Casimir inequalities for the spin-(3/2, 2, ½, 3/2) Heisenberg chain of linked three-pointed stars

Each cell n ∈ ℤ has spins aₙ, bₙ, cₙ and dₙ of lengths 3/2, 2, ½ and 3/2 (ħ = 1), and

H = Σₙ [4 (aₙ·bₙ + bₙ·cₙ + bₙ·dₙ) + 3 dₙ·aₙ₊₁].

Bound the ground-state energy per cell, e, in exact rationals by adding angular momenta.

Bounds and percentage ranges are rounded outwards (lower ends down, upper ends up), but a fraction's decimal after ≈ is rounded to the nearest. The gap and percentages come from the printed bounds.

Averaged over n, let x = ⟨aₙ·bₙ + bₙ·dₙ⟩/2, y = ⟨bₙ·cₙ⟩ and z = ⟨dₙ·aₙ₊₁⟩, so that e = 8x + 4y + 3z. A block here is two groups of spins, with one coupling inside each and one between them. The pairs in a group of total length A add up to [A(A + 1) − Σs(s + 1)]/2, and groups of lengths A ≥ B have a scalar product in [−B(A + 1), AB]. A block's lowest level, averaged over its images under the lattice's symmetries, is a linear inequality on the means, and a linear program combines these.

Single bonds give x ≥ −9/2, y ≥ −3/2 and z ≥ −15/4, so e ≥ −36 − 6 − 45/4 = −213/4 = −53.25.

Blocks of three spins:
- b₁·(a₁ + d₁) ≥ −2×(3 + 1), so x ≥ −4 (the last optimum had −9/2).
- a₂·(d₁ + b₂) ≥ −3/2×(7/2 + 1), so x + z ≥ −27/4 (was −33/4).
Then e = 5x + 3(x + z) + 4y ≥ −20 − 81/4 − 6 = −185/4 = −46.25. An optimal point is x = −4, y = −3/2, z = −11/4.

Blocks of four spins:
- b₁·(a₁ + c₁ + d₁) ≥ −2×(7/2 + 1), so 2x + y ≥ −9 (was −19/2).
Then e = (5/2)(2x + y) + 3(x + z) + (3/2)y ≥ −45/2 − 81/4 − 9/4 = −45. An optimal point is x = −15/4, y = −3/2, z = −3. Such blocks of five or six gain nothing in x, y and z alone.

All two-group blocks of up to six among seven consecutive spins (ordered a₁, b₁, c₁, d₁, a₂, …), with 16 unknowns, stay at −45.

From above, take products of blocks in which two groups at full length are coupled to their least total spin. The projection theorem gives the moments, and a bond between blocks has their product. Periods of 1 and 2 cells were searched.
- Single spins, repeated every two cells: point a₁, c₁, d₁, b₂ up and b₁, a₂, c₂, d₂ down. Then x = −3, y = −1 and z = −9/4, so e ≤ −139/4 = −34.75.
- Pairs: nothing lower was found.
- Up to five spins, repeated every two cells: couple a₁ + c₁ + d₁ (spin 7/2) with b₁ to total spin 3/2, pointing up, so that, for example, ⟨b₁·c₁⟩ = −9/7, ⟨a₁·b₁⟩ = −27/7, ⟨cᶻ₁⟩ = 27/70, ⟨aᶻ₁⟩ = 81/70 and ⟨bᶻ₁⟩ = −6/5; likewise a₂ + c₂ + d₂ with b₂, pointing down. Then x = −27/7, y = −9/7 and z = −6561/4900, so e ≤ −196083/4900 ≈ −40.0169.

Numerically, locally translation-invariant density matrices on 7 spins certify e ≥ −43.486 (4 s for the best cluster tried), and a matrix-product state of bond dimension 32 certifies e ≤ −42.685 (2 s). The gap between the rational bounds −45 and −196083/4900 is 4.98, about 12% of |e| ≈ 42.685. By the numerical bounds, the rational lower bound's own error is 30 to 47% of that gap.

The matrix-product state has x = −3.688, y = −1.367 and z = −2.571 (uncertified). Its excess over −45, which includes its own error, is the sum of each inequality's slack times its multiplier:

inequality | slack | multiplier | product
2x + y ≥ −9 | 0.257 | 5/2 | 0.643
x + z ≥ −27/4 | 0.491 | 3 | 1.473
y ≥ −3/2 | 0.133 | 3/2 | 0.200

These products, from the rounded means, add up to 2.316.

With coupling J on the z bonds, e = 8x + 4y + Jz. The inequalities above give:

J | optimal x, y, z | e ≥
0 to 8 | −15/4, −3/2, −3 | −36 − 3J
8 to 16 | −3, −3/2, −15/4 | −30 − (15/4)J